TM gap above band 5 of a square photonic crystal of round rods, with plane group p4

Light in the plane of an infinite crystal obeys −∇²E = (2πν)² εE, for the field perpendicular to the plane, where ν is 1 over the vacuum wavelength. The cell is spanned by perpendicular vectors of length 1. With centres in fractional coordinates, ε = 12 in discs of radius 0.07 centred at (0.2, 0.3), (0.3, 0.8), (0.7, 0.2) and (0.8, 0.7); ε = 12 in a disc of radius 0.14 centred at (1/2, 1/2); and ε = 2 elsewhere. Bound max ν₅(k) and min ν₆(k) over the Brillouin zone.

Bounds, including that on |k|, are rounded outwards (lower ones down, upper ones up). So are the percentages that bound gap/midgap, which come from the printed bounds on ν.

Wave vectors are listed in the reciprocal basis, so exp(2πi G·r) is periodic for integers G = (h, j), and |G|² = h² + j². The discs fill f = 4×π×0.07² ≈ 0.06158 and π×0.14² ≈ 0.06158 of the cell. So ε has mean 3.232 and Fourier coefficients 10 × Σ f F S, where F = 2J₁(x)/x at x = 2π|G| × radius, and S is the mean of exp(−2πi G·r) over the centres. These are the first few, with each entry calculated from unrounded values:

G | G² | x | F | S | coefficient
(1, 0) | 1 | 0.44, 0.88 | 0.976, 0.906 | 0, −1 | −0.558
(1, 1) | 2 | 0.62, 1.24 | 0.952, 0.819 | −0.095, 1 | 0.448
(2, 0) | 4 | 0.88, 1.76 | 0.906, 0.660 | −0.809, 1 | −0.045
(2, 1) | 5 | 0.98, 1.97 | 0.884, 0.588 | −0.559, −1 | −0.667
(1, 2) | 5 | 0.98, 1.97 | 0.884, 0.588 | 0.559, −1 | −0.058
(2, 2) | 8 | 1.24, 2.49 | 0.819, 0.402 | 0.655, 1 | 0.577
(3, 0) | 9 | 1.32, 2.64 | 0.798, 0.348 | 0, −1 | −0.215

Write [g] for a function's matrix in the kept plane waves. Ritz's method, with [ε], gives upper bounds. By Cauchy–Schwarz, multiplication by a positive g is at least the operator that is [1/g]⁻¹ on those waves and 0 on the rest. Apply that to g = c − ε, with a constant c > 12. The omitted waves then decouple and see ε = c. So replacing [ε] by c − [1/g]⁻¹ gives lower bounds, so long as each omitted wave has |k + G|² ≥ cν².

Symmetry and time reversal leave 1/4 of the zone, a triangle with corners Γ = (0, 0), M = (1/2, 1/2) and M′ = (1/2, −1/2). There |k| ≤ 0.7072, so c = (least omitted |G| − 0.7072)²/0.84², rounded down, serves up to ν = 0.84. Where a coarse search puts the edges:

waves | next G² | c | ν₅ at M | ν₆ at X = (1/2, 0) | time
13 | 5 | 3.31 | ≤ 0.717, no lower bound | ≤ 0.748, no lower bound | 3 ms
45 | 16 | 15.3 | [0.571, 0.650] | [0.656, 0.726] | 10 ms
137 | 45 | 51 | [0.6328, 0.6385] | [0.7106, 0.7156] | 46 ms
349 | 113 | 139 | [0.6365, 0.6379] | [0.71382, 0.71475] | 0.3 s

With 349 waves, the symmetry points and corners have:

k | vacuum ν² | ν₅ | ν₆
Γ | 0, 1 (×4), 2 (×4) | [0.597, 0.599] | [0.754, 0.756]
X = (1/2, 0) | 1/4 (×2), 5/4 (×4) | [0.585, 0.588] | [0.713, 0.715]
M | 1/2 (×4), 5/2 (×8) | [0.636, 0.638] | [0.788, 0.790]

The quadratic form is convex in k. So on a triangle, the top Ritz value in the centre's five lowest states is greatest at a corner, and bounds ν₅ from above. Five triangles give ν₅ ≤ 0.6678:

corners | its ν there
Γ, (1/4, 1/4), (1/2, 0) | 0.6445, 0.6168, 0.6156
Γ, (1/2, 0), (1/4, −1/4) | 0.6429, 0.6213, 0.6079
(1/4, −1/4), (1/2, 0), M′ | 0.6150, 0.6237, 0.6678
(1/4, 1/4), (1/2, 1/4), (1/2, 0) | 0.6124, 0.6208, 0.6126
(1/4, 1/4), M, (1/2, 1/4) | 0.6126, 0.6554, 0.6213

For ν₆, take the lower-bound form, replace it by its tangent in k at the centre, and add a large penalty, of rank five, on its own five lowest states there. The least eigenvalue is then at most ν₆², and concave in k, so it's least at a corner. Five triangles give ν₆ ≥ 0.6739:

corners | its ν there
Γ, (1/4, 1/4), (1/2, 0) | 0.6956, 0.7310, 0.6773
Γ, (1/2, 0), (1/4, −1/4) | 0.7010, 0.6841, 0.7217
(1/4, −1/4), (1/2, 0), M′ | 0.7375, 0.6739, 0.7653
(1/4, 1/4), (1/2, 1/4), (1/2, 0) | 0.7308, 0.7490, 0.6859
(1/4, 1/4), M, (1/2, 1/4) | 0.7292, 0.7769, 0.7484

Now bisect the worst cell repeatedly, each half keeping its parent's bound if that is better.

triangles | max ν₅ ≤ | min ν₆ ≥ | gap/midgap ≥ | time
1 + 1 | 0.7453 | 0.6000 | not proved | 0.1 s
5 + 5 | 0.6678 | 0.6739 | 0.9% | 0.7 s
20 + 20 | 0.6382 | 0.7093 | 10.5% | 2.7 s
80 + 80 | 0.6379 | 0.7138 | 11.2% | 9.9 s

So 0.6379 < ν < 0.7138 has no TM mode. Conversely ν₅ ≥ 0.6365 at M′ and ν₆ ≤ 0.71475 at X = (1/2, 0), which encloses both edges and limits the ratio to 11.6%. Before rounding, the cutoff's uncertainty in those two levels makes up nearly all of the enclosures' combined width. Those two Ritz states hold 79% and 42% of their electric energy where ε = 12.

TE modes fill this gap: band 4 runs from below 0.474 at M to above 0.662 at X = (1/2, 0) and band 5 runs from below 0.644 at Γ to above 0.801 at M.

With 145 waves and other sizes:

radius | max ν₅ | min ν₆
0.055, 0.125 | [0.683, 0.696] | [0.742, 0.748]
0.065, 0.135 | [0.647, 0.656] | [0.720, 0.728]
0.075, 0.145 | [0.614, 0.623] | [0.695, 0.703]
0.085, 0.155 | [0.587, 0.594] | [0.669, 0.677]

Raising ε anywhere lowers every frequency, so 0.656 < ν < 0.695 stays free of TM modes even if each radius errs independently by up to 0.005.